The best order of 6 unequal parallel dipoles on a ring

6 classical particles move on a circle of radius 1: 3 of kind A (moment q = 1), 2 of kind B (moment q = 3) and 1 of kind C (moment q = 4). A pair at chord distance r adds qq′/r³. Find the order in the ground state, and enclose its energy E₀.

Bounds, including the cost of other orders, are rounded outwards (lower ones down, upper ones up), and the closest rival's energy down and its slack up. Percentages come from the printed bounds.

Clusters first. Each pair is best off diametrically opposite, which gives AA 3 × 0.125, AB 6 × 0.375, AC 3 × 0.5, BB 1 × 1.125, BC 2 × 1.5. So E₀ ≥ 8.25. The sum of a triple's three such pair energies has the minimum (certified as below) AAA 0.577 (×1), AAB 1.286 (×6), AAC 1.616 (×3), ABB 2.720 (×3), ABC 3.387 (×6), BBC 6.327 (×1). Each pair lies in 4 triples, and dividing the total by 4 gives E₀ ≥ 11.98. The 15 clusters of 4, divided by 6, give 16.46. The 6 clusters of 5, divided by 4, give 21.87.

In a fixed cyclic order a pair's angle θ stays between 0 and 2π, and with r = 2 sin(θ/2) its energy has a second derivative of at least (3/32)qq′. Under shifts δ with Σqδ = 0, the pairs' Taylor terms ½ × (3/32)qq′(δ − δ′)² add up to (39/64)Σqδ², as Σq = 13. So trial angles with net torques G (per radian) bound their whole order by E ≥ E_trial − Σ (16/39)G²/q. Take ABABAC at 0, 59, 117, 175, 234, 297 degrees. For each later particle, a row gives the distance, the pair energy and the torque on that particle, each calculated from the angles.
A₁ | 0.985, 3.1406, 8.327 | 1.705, 0.2017, 0.185 | 1.998, 0.3761, 0.025 | 1.782, 0.1767, −0.135 | 1.045, 3.5052, −8.58
B₂ | 0.97, 3.2909, 8.905 | 1.696, 1.8446, 1.729 | 1.998, 0.3761, 0.025 | 1.749, 2.242, −1.864
A₃ | 0.97, 3.2909, 8.905 | 1.705, 0.2017, 0.185 | 2, 0.5, 0
B₄ | 0.985, 3.1406, 8.327 | 1.749, 2.242, 1.864
A₅ | 1.045, 3.5052, 8.58
particle | G | slack
A₁ | 0.178 | 0.013
B₂ | −0.468 | 0.030
A₃ | 0 | 0
B₄ | 0.468 | 0.030
A₅ | −0.178 | 0.013
C₆ | 0 | 0
The rows' pair energies sum to 7.4003 + 7.7536 + 3.9926 + 5.3826 + 3.5052. The minimum for ABABAC is therefore in [27.948, 28.035].

trial for ABABAC | lower | upper | gap/E₀
equal spacing | 22.5 | 28.2 | 20%
equilibrium rounded to 5° | 18.7 | 28.2 | 34%
equilibrium rounded to 1° | 27.948 | 28.035 | 0.31%
equilibrium rounded to 0.1° | 28.0280 | 28.0315 | 0.012%
Measured from the final upper bound, the cluster bounds leave 71%, 57%, 41% and 22%.

The closest rival, AABBAC, taken at 0, 44.6, 102.3, 176.6, 235.3, 298.1, has the torques −0.008, 0.057, −0.06, 0.066, −0.035, −0.019, so it can't go below its energy less its slack, 28.357 − 0.003 = 28.354. Certifying all 6 orders (up to rotation and reflection) at their equilibria, in interval arithmetic, took under 0.01 s.
rank | order | spacings, each to the nearest degree | E, at least
1 | ABABAC | 59, 58, 58, 59, 63, 63 | 28.0313
2 | AABBAC | 45, 58, 74, 59, 63, 62 | 28.357
3 | AABABC | 45, 57, 58, 58, 80, 62 | 28.493
4 | AABACB | 44, 57, 58, 63, 80, 58 | 28.528
5 | AAABBC | 44, 44, 57, 74, 80, 61 | 28.963
6 | AAABCB | 44, 44, 57, 79, 79, 57 | 29.12
The first equilibrium's energy is at most 28.0314. So 28.0313 ≤ E₀ ≤ 28.0314, and the ground state is ABABAC. Any inequivalent order costs at least 0.32 more, about 1.1% of E₀.